7 particles with the Gaussian core exp(−4r²) in a periodic 2D cell

7 identical classical particles lie in a periodic cell of area 7, which is a rhombus with cos γ = 1/4. They and their images interact by v(r) = exp(−4r²). Enclose e₀, the least value of the energy per particle e.

Bounds, including those on the frustration, are rounded outwards (lower ones down, upper ones up). Gaps come from the printed bounds.

The edges are 2.689, 2.689, and the wave exp(2πik·x) with indices (n₁ n₂) has k² = q/13.555, where q = 2n₁² + 2n₂² − n₁n₂. Take Ewald's split v = s + w with s = v and w = 0, as this Gaussian is narrow, and let a hat denote the Fourier transform. Then e = b + ½ Σ s(r) + ½ Σ m ŵ(k). The first sum is over a particle's partners and images, averaged over particles, and the second over k ≠ 0, with m = |Σ exp(2πik·x)|²/49. The constant is b = [ŵ(0) − w(0)]/2 = 0. Both sums are nonnegative, so e₀ ≥ 0.

A Bravais lattice fits if its reciprocal basis has integer indices with determinant ±7. The best found are:
basis | q | first three r (partners) | ½ Σ s | e, at most
(2 −1) (1 3) | 12, 17 | 0.941 (2), 1.12 (2), 1.215 (2) | 0.0384 | 0.0384
(1 2) (3 −1) | 8, 23 | 0.768 (2), 1.303 (2), 1.488 (2) | 0.0958 | 0.0958
(1 −1) (4 3) | 5, 38 | 0.607 (2), 1.215 (2), 1.674 (4) | 0.2314 | 0.232
(1 1) (4 −3) | 3, 62 | 0.47 (2), 0.941 (2), 1.411 (2) | 0.442 | 0.442
None of 304 numerical descents beats the first.

Following Delsarte and Yudin, move a function g(x) = Σ g_k cos(2πk·x)/7 from the first sum to the second. Both stay nonnegative if g lies below s summed over images and g_k ≥ −ŵ(k), and the bound rises by [g₀ − g(0)]/2. Linear programs find g, and Taylor bounds on boxes prove the inequality. Gaps are relative to the 0.0384 between b and the upper bound. The relaxed (dual) optimum can give an unused wave an impossible m ≤ −0.002, and the first with k² < 5.5 is named.
q up to | waves | lower bound | gap | violated | seconds
3 | 6 | 0.0172 | 55% | m(1 −1) = −0.56 | 0.06
8 | 16 | 0.0326 | 15% | m(3 −1) = −0.14 | 0.09
12 | 22 | 0.0327 | 15% | m(3 −1) = −0.15 | 0.09
30 | 46 | 0.0328 | 15% | m(3 −2) = −0.12 | 0.1
45 | 68 | 0.0334 | 13% | – | 0.2
68 | 114 | no gain | – | – | 0.08
So 0.0334 ≤ e₀ ≤ 0.0384.

Some waves of the best certificate, with m averaged over those related by symmetry (uncertified; 0 means zero within the solvers' tolerance):
indices | number | q | k | g_k | m, relaxed | m, trial
(1 0) | 4 | 2 | 0.384 | 0.160 | 0 | 0
(1 1) | 2 | 3 | 0.470 | 0.114 | 0 | 0
(1 −1) | 2 | 5 | 0.607 | 0.0626 | 0 | 0
(2 0) | 4 | 8 | 0.768 | 0.0188 | 0 | 0
(2 1) | 4 | 8 | 0.768 | 0.0160 | 0 | 0
(2 −1) | 4 | 12 | 0.941 | 0 | 0.24 | 0.50
(2 2) | 2 | 12 | 0.941 | 0 | 0.27 | 0
(3 1) | 4 | 17 | 1.120 | 0 | 0.68 | 0.50
(3 0) | 4 | 18 | 1.152 | 0 | 0.15 | 0
(2 −2) | 2 | 20 | 1.215 | 0 | 0.54 | 0
(3 2) | 4 | 20 | 1.215 | 0 | 0.12 | 0.50
(3 −1) | 4 | 23 | 1.303 | 0 | 0.0037 | 0
Over all waves, and from unrounded values, the trial's ½ Σ (ŵ + g_k) m is under 1% of the gap, and its pairs' s − g is the rest.

The infinite triangular crystal has e = 0.029597. This cell provably frustrates it, by between 0.0038 and 0.0089 per particle.